Quantum Max Cut on a graph with 7 vertices and 18 edges

On 7 qubits, hᵢⱼ = (1 − SWAPᵢⱼ)/2 projects on a singlet. Bound the top eigenvalue λ of Σ hᵢⱼ over the 18 edges 1–2, 1–4, 1–6, 2–3, 2–4, 2–5, 2–6, 2–7, 3–4, 3–5, 3–6, 3–7, 4–5, 4–6, 4–7, 5–6, 5–7, 6–7.

Bounds are rounded outwards (lower ones down, upper ones up). Percentages come from the printed bounds, and the share of λ that the matching achieves is rounded down.

Any state's score bounds λ from below. A maximum cut, {1,3,5,7} | {2,4,6}, misses 2–4, 2–6, 3–5, 3–7, 4–6, 5–7, and scores 12/2 as a product state. Singlets on the matching 1–6, 2–7, 3–5 leave 1/4 on the other edges, and score 3 + 15/4 = 6.75.

From above, a star of d edges has Σh ≤ (d+1)/2, so the positive parts of 2⟨h⟩ − 1 form a fractional matching. Its dual, yᵢ + yⱼ ≥ 1 with y = 1/2 on every vertex, gives λ ≤ (18 + 3.5)/2 = 10.75.

Squares of Hermitian operators are nonnegative, and expand by h² = h and {hᵢⱼ, hᵢₖ} = (hᵢⱼ + hᵢₖ − hⱼₖ)/2. Images are under the 36 symmetries generated by (5 7), (4 6), (3 5) and (2 4).
  (2 − (h₁₂ + h₁₄ + h₁₆))² = 4 − 2(h₁₂ + h₁₄ + h₁₆) − 0.5(h₂₄ + h₂₆ + h₄₆), weight 60
  (7 − 3(h₁₂ + h₂₃ + h₂₄ + h₂₅ + h₂₆ + h₂₇))² ≤ 49 − 10.5(h₁₂ + h₂₃ + h₂₄ + h₂₅ + h₂₆ + h₂₇) − 4.5(h₁₄ + h₁₆ + h₃₄ + h₃₅ + h₃₆ + h₃₇ + h₄₅ + h₄₆ + h₄₇ + h₅₆ + h₅₇ + h₆₇) (non-edges dropped), weight 8, 3 images
  (9 − 4(h₂₃ + h₃₄ + h₃₆) − 5(h₃₅ + h₃₇))² = 81 − 20(h₂₃ + h₃₄ + h₃₆) − 22.5(h₃₅ + h₃₇) − 8(h₂₄ + h₂₆ + h₄₆) − 10(h₂₅ + h₂₇ + h₄₅ + h₄₇ + h₅₆ + h₆₇) − 12.5h₅₇, weight 3, 3 images
The weighted sum is ≥ 0, with constant 60×4 + 3×8×49 + 3×3×81 = 2145. Dropping non-edges, each coefficient of −h should reach 276:
  1–2, 1–4, 1–6: 60×2 + 8×10.5 + 2×8×4.5 = 276
  9 edges like 2–3: 8×10.5 + 2×8×4.5 + 3×20 + 2×3×10 = 276
  2–4, 2–6, 4–6: 60×0.5 + 2×8×10.5 + 8×4.5 + 3×3×8 = 306
  3–5, 3–7, 5–7: 3×8×4.5 + 2×3×22.5 + 3×12.5 = 280.5
So λ ≤ 2145/276 < 7.7718.

Diagonalization certifies 7.49999 ≤ λ ≤ 7.50001. Measured from the lower end, the stars are 43% off and these squares 3.6%. At level k of a hierarchy, a semidefinite program finds the best sum of squares of degree-k polynomials in Paulis or swaps:
  Pauli level 1 (5 moments): λ ≤ 9.0001, 20% off
  swap level 1 (15 moments): λ ≤ 7.5854, 1.1% off
  Pauli level 2 (15 moments): λ ≤ 7.5594, 0.79% off
  swap level 2 (23 moments, 0.1 s): λ ≤ 7.50001, <0.001% off

Uncertified ⟨h⟩ at swap level 1 (in brackets, the top eigenstate), for one edge of each symmetry class: 0.65 (0.62) on 1–2, 0.54 (0.62) on 2–3, 0.03 (0.00) on 2–4, 0.24 (0.00) on 3–5. The relaxation puts 7.785 on the 21 pairs within {1…7}, where a total spin ≥ 1/2 allows (7 − 1)(7 + 3)/8 = 7.5. That constraint alone gives 7.50001, closing over 99% of the gap.

Total spin 7/2 scores 0. For each lower total spin S, the top eigenvalue, and its bound from swap level 1 with ⟨hS²⟩ = S(S+1)⟨h⟩ imposed:
  S = 5/2, irrep [6,1], dimension 7 − 1 = 6: 3.5; bound 3.501
  S = 3/2, irrep [5,2], dimension 21 − 7 = 14: 6; bound 6.001
  S = 1/2, irrep [4,3], dimension 35 − 21 = 14: 7.5; bound 7.501
Only S = 1/2 has a bound reaching λ.

By the printed squares alone, the matching achieves 6.75/7.7718 ≥ 86.8% of λ.